Adsorbed layer on the checkerboard lattice, with V₁, V₂, V₃ and V₄

The infinite checkerboard lattice consists of the integer points (x, y) with x + y odd, with metric R² = x² + y². Only symmetries that also keep the grid of points with x and y both even count. Each site has an occupation n = 0 or 1, and H = Σ V nᵢnⱼ, counting each pair once, with couplings labelled by symmetry class. The particles model adatoms on the bridge sites of an fcc(100) face, ignoring any lower symmetry of the substrate.

class | R² | example | pairs per site
1 | 2 | (1,0) to (0,1) | 2
2 | 4 | (−1,0) to (1,0) | 1
3 | 8 | (−1,0) to (1,2) | 2
4 | 10 | (3,0) to (0,1) | 4

Bound the least energy per site E₀ at each coverage θ from 0 to 1/2, for (V₁, V₂, V₃, V₄) = (20, 12, 6, −9), (8, −1, 2, −1), (10, 8, 4, 3), (3, 1, −1, −1), (10, 4, 3, 1), (10, 2, 8, 3), (−20, 13, 3, 2) and (−12, 7, 5, 1).

With spatial averages θ = ⟨n⟩ and P = ⟨nᵢnⱼ⟩, the energy per site is E = 2V₁P₁ + V₂P₂ + 2V₃P₃ + 4V₄P₄. An inequality that holds in every state of a small cluster can be averaged over all the cluster's symmetry images. That makes it a linear constraint on these moments in any configuration, periodic or not. Below, a, b, c, … are the values on a cluster's sites, in order, and brackets give the classes of their pairs. Coexisting domains of two structures attain the chord between their points (θ, E). Kanamori's method proves a chord to be E₀ by writing E minus the chord as a sum of nonnegative terms.

For (20, 12, 6, −9), E = 40P₁ + 12P₂ + 12P₃ − 36P₄. A search of periodic cells suggests these structures, with moments (θ, P₁, P₂, P₃, P₄):
I: the empty lattice; (0, 0, 0, 0, 0); E = 0
II: particles only at (3,0), (−2,1), (0,1), (3,2), with periods (4,4), (4,−4) (16-site 2√2×2√2 cell); (1/4, 0, 0, 0, 1/8); E = −9/2
III: particles only where y ≡ 0 mod 3 (6-site cell); (1/3, 0, 1/6, 0, 1/6); E = −4
IV: particles only where 3x + y ≡ 1, 3 mod 8 (8-site cell); (1/2, 1/8, 1/4, 1/4, 3/8); E = −5/2

On the 4-site cluster a (0,−1), b (1,0), c (3,0), d (0,1) [ab, bd in class 1; ad, bc in 2; ac, cd in 4], the integer N = a+b−c+d has ⟨N⟩ = 2θ and ⟨N²⟩ = 4θ + 4P₁ − 4P₄, so N(N−1) ≥ 0 gives L₁ = θ + 2P₁ − 2P₄ ≥ 0.
Chord I–II is exact, as E + 18θ = 18L₁ + 4P₁ + 12P₂ + 12P₃ ≥ 0.
On the triangle a (0,−1), b (3,0), c (1,2) [bc in 3; ab, ac in 4], (b+c−a)(b+c−a−1) ≥ 0 gives L₂ = θ + P₃ − 2P₄ ≥ 0.
On the square a (0,−1), b (−1,0), c (1,0), d (0,1) [ab, ac, bd, cd in 1; ad, bc in 2], N = a+b+c+d has ⟨N⟩ = 4θ and ⟨N²⟩ = 4θ + 8P₁ + 4P₂, so (N−1)(N−2) ≥ 0 gives L₃ = 1 − 4θ + 4P₁ + 2P₂ ≥ 0.
Chord II–III is exact, as E − (6θ − 6) = 6L₁ + 12L₂ + 6L₃ + 4P₁ ≥ 0.
On (1,0), (3,0), (0,1) [ac in 1; ab in 2; bc in 4], (a−b+c)(a−b+c−1) ≥ 0 gives L₄ = θ + P₁ − P₂ − P₄ ≥ 0.
Chord III–IV is exact, as E − (9θ − 7) = 5L₁ + 12L₂ + 7L₃ + 2L₄ ≥ 0.

So at chemical potential μ the ground state has θ = 1/4 for −18 < μ < 6 and θ = 1/3 for 6 < μ < 9. A linear program at fixed θ also bounds E₀, starting from the range that the one-site moment leaves each term alone (Fréchet's inequalities). The table gives its bound at the θ of II, III and IV as larger clusters are admitted, and the worst gap there, relative to the 19/2 by which IV beats a random arrangement with the same θ, which has E = 7.

θ | 1/4 | 1/3 | 1/2 | gap
each term alone (Fréchet) | −9 | −12 | −18 | 163%
plus L on ≤ 3 sites | −6 | −8 | −12 | 100%
plus L on ≤ 4 sites | −9/2 | −4 | −5/2 | 0

For (8, −1, 2, −1), E = 16P₁ − P₂ + 4P₃ − 4P₄. The candidates are:
I: θ = 0, E = 0
III: θ = 1/3, E = −5/6
IV: θ = 1/2, E = 5/4

Chord I–III is exact, as E + (5/2)θ = (3/2)L₂ + L₄ + 15P₁ + (5/2)P₃ ≥ 0.
On (0,−1), (1,0), (2,1) [ab, bc in 1; ac in 3], (a+b+c−1)(a+b+c−2) ≥ 0 gives L₅ = 1 − 3θ + 2P₁ + P₃ ≥ 0.
Chord III–IV is exact, as E − ((25/2)θ − 5) = (1/4)L₂ + (5/4)L₃ + (7/2)L₄ + (15/4)L₅ ≥ 0.
So θ = 1/3 for −5/2 < μ < 25/2. At θ = 1/3 the linear program's bound, with Fréchet's inequalities always kept, drops from −5/6 to −1 without L₄. No other single L matters there.

For (10, 8, 4, 3), E = 20P₁ + 8P₂ + 8P₃ + 12P₄. The candidates are:
I: θ = 0, E = 0
V: particles only where y ≡ 1 mod 4 (4-site cell); (1/4, 0, 0, 0, 0); E = 0
VI: particles only where x ≡ 1 mod 2 (2-site cell); (1/2, 0, 1/2, 1/2, 0); E = 8

Chord I–V is exact, as E = 20P₁ + 8P₂ + 8P₃ + 12P₄ ≥ 0.
On a (−1,0), b (1,0), c (2,1), d (0,3) [bc in 1; ab in 2; cd in 3; ac, ad, bd in 4], N = a+b+c+d has ⟨N⟩ = 4θ and ⟨N²⟩ = 4θ + 2P₁ + 2P₂ + 2P₃ + 6P₄, so (N−1)(N−2) ≥ 0 gives L₆ = 1 − 4θ + P₁ + P₂ + P₃ + 3P₄ ≥ 0.
On a (2,−1), b (−1,0), c (0,1), d (1,2) [bc, cd in 1; ac, bd in 3; ab, ad in 4], N = a+b+c+d has ⟨N⟩ = 4θ and ⟨N²⟩ = 4θ + 4P₁ + 4P₃ + 4P₄, so (N−1)(N−2) ≥ 0 gives L₇ = 1 − 4θ + 2P₁ + 2P₃ + 2P₄ ≥ 0.
Chord V–VI is exact, as E − (32θ − 8) = 3L₃ + 2L₆ + 3L₇ ≥ 0.
So θ = 1/4 for 0 < μ < 32. At θ = 1/2 the linear program's bound drops from 8 to 6 without L₃ and 7 without L₆. No other single L matters there.

For (3, 1, −1, −1), E = 6P₁ + P₂ − 2P₃ − 4P₄. The candidates are:
I: θ = 0, E = 0
VII: particles only where 3x + y ≡ 1 mod 8 (8-site cell); (1/4, 0, 0, 1/8, 1/8); E = −3/4
IV: θ = 1/2, E = −1

On (−2,−1), (1,0), (0,1) [bc in 1; ac in 3; ab in 4], (b+c−a)(b+c−a−1) ≥ 0 gives L₈ = θ + P₁ − P₃ − P₄ ≥ 0.
Chord I–VII is exact, as E + 3θ = L₁ + 2L₈ + 2P₁ + P₂ ≥ 0.
Chord VII–IV is exact, as E − (−θ − 1/2) = L₁ + (1/2)L₃ + 2L₈ ≥ 0.
So θ = 1/4 for −3 < μ < −1. At θ = 1/2 the linear program's bound drops from −1 to −5/4 without L₃ and −3/2 without L₈. No other single L matters there.

For (10, 4, 3, 1), E = 20P₁ + 4P₂ + 6P₃ + 4P₄. The candidates are:
I: θ = 0, E = 0
V: θ = 1/4, E = 0
III: θ = 1/3, E = 4/3
VI: θ = 1/2, E = 5

Chord I–V is exact, as E = 20P₁ + 4P₂ + 6P₃ + 4P₄ ≥ 0.
Chord V–III is exact, as E − (16θ − 4) = 2L₃ + 2L₇ + 8P₁ + 2P₃ ≥ 0.
Chord III–VI is exact, as E − (22θ − 6) = 2L₃ + 2L₅ + 2L₇ + 4P₁ ≥ 0.
So θ = 1/4 for 0 < μ < 16 and θ = 1/3 for 16 < μ < 22. At θ = 1/2 the linear program's bound drops from 5 to 17/4 without L₃. No other single L matters there.

For (10, 2, 8, 3), E = 20P₁ + 2P₂ + 16P₃ + 12P₄. The candidates are:
I: θ = 0, E = 0
V: θ = 1/4, E = 0
III: θ = 1/3, E = 7/3
VIII: particles only at (1,0), (0,1), (2,1), (1,2), with periods (4,0), (0,4) (8-site 2×2 cell); (1/2, 1/4, 0, 0, 1/4); E = 8

Chord I–V is exact, as E = 20P₁ + 2P₂ + 16P₃ + 12P₄ ≥ 0.
Chord V–III is exact, as E − (28θ − 7) = L₃ + 6L₇ + 4P₁ + 4P₃ ≥ 0.
Chord III–VIII is exact, as E − (34θ − 9) = L₃ + 2L₅ + 6L₇ + 2P₃ ≥ 0.
So θ = 1/4 for 0 < μ < 28 and θ = 1/3 for 28 < μ < 34. At θ = 1/2 the linear program's bound drops from 8 to 39/5 without L₅ and 7 without L₇. No other single L matters there.

For (−20, 13, 3, 2), E = −40P₁ + 13P₂ + 6P₃ + 8P₄. The candidates are:
I: θ = 0, E = 0
IX: particles only at (1,0), (0,1), (2,1), (1,2), with periods (4,4), (4,−4) (16-site 2√2×2√2 cell); (1/4, 1/8, 0, 0, 0); E = −5
X: particles only where x − y ≡ 1, 3 mod 8 (8-site cell); (1/2, 3/8, 1/4, 1/4, 1/8); E = −37/4

On the sites of L₅, (a−b+c)(a−b+c−1) ≥ 0 gives L₉ = θ − 2P₁ + P₃ ≥ 0.
On (−1,0), (1,0), (0,1) [ac, bc in 1; ab in 2], (a+b−c)(a+b−c−1) ≥ 0 gives L₁₀ = θ − 2P₁ + P₂ ≥ 0.
On the sites of L₁, N = a−b+c+d has ⟨N⟩ = 2θ and ⟨N²⟩ = 4θ − 4P₁ + 4P₄, so N(N−1) ≥ 0 gives L₁₁ = θ − 2P₁ + 2P₄ ≥ 0.
Chord I–IX is exact, as E + 20θ = 6L₉ + 13L₁₀ + L₁₁ + 6P₄ ≥ 0.
On a (−2,−1), b (0,−1), c (2,−1), d (−1,0), e (1,0), f (−2,1), g (2,1), k (−1,2), l (1,2), m (0,3), add these lines, whose means follow the arrows:
  2(d + e) − (b + f + g) → θ
  −(bd + be + df + eg + km + lm) − 2(ad + ce) → −10P₁
  af + cg + kl − de → 2P₂
  bf + bg + fm + gm → 4P₃
  ae + ak + bk + bl + cd + cl → 6P₄
  ab + bc − (dk + el) → 0, in a further class 2′, with R² = 4
  fg − ac → 0, in a further class 5′, with R² = 16
Over 2¹⁰ states the least sum is −1, so L₁₂ = 1 + θ − 10P₁ + 2P₂ + 4P₃ + 6P₄ ≥ 0.
Chord IX–X is exact, as E − (−17θ − 3/4) = 3L₉ + (23/2)L₁₀ + (7/4)L₁₁ + (3/4)L₁₂ ≥ 0.
So θ = 1/4 for −20 < μ < −17. At θ = 1/2 the linear program's bound drops from −37/4 to −141/14 without L₉, −15 without L₁₀, −59/6 without L₁₁ and −151/16 without L₁₂. No other single L matters there.

For (−12, 7, 5, 1), E = −24P₁ + 7P₂ + 10P₃ + 4P₄. The candidates are:
I: θ = 0, E = 0
IX: θ = 1/4, E = −3
VIII: θ = 1/2, E = −5

Chord I–IX is exact, as E + 12θ = 10L₉ + 2L₁₀ + 5P₂ + 4P₄ ≥ 0.
On the sites of L₁₂, add:
  d + e − (f + g) → 0
  −(ad + bd + be + ce + df + eg + km + lm) → −8P₁
  af + cg + kl → 3P₂
  bf + bg + dl + ek + fm + gm → 6P₃
  ae + ak + cd + cl → 4P₄
  fg − ac → 0, in class 5′
Over 2¹⁰ states the least sum is −1, so L₁₃ = 1 − 8P₁ + 3P₂ + 6P₃ + 4P₄ ≥ 0.
Chord IX–VIII is exact, as E − (−8θ − 1) = 4L₉ + 4L₁₀ + L₁₃ ≥ 0.
So θ = 1/4 for −12 < μ < −8. At θ = 1/2 the linear program's bound drops from −5 to −99/17 without L₉ and −6 without L₁₀. No other single L matters there.

The searches whose results were kept took 0.9 s.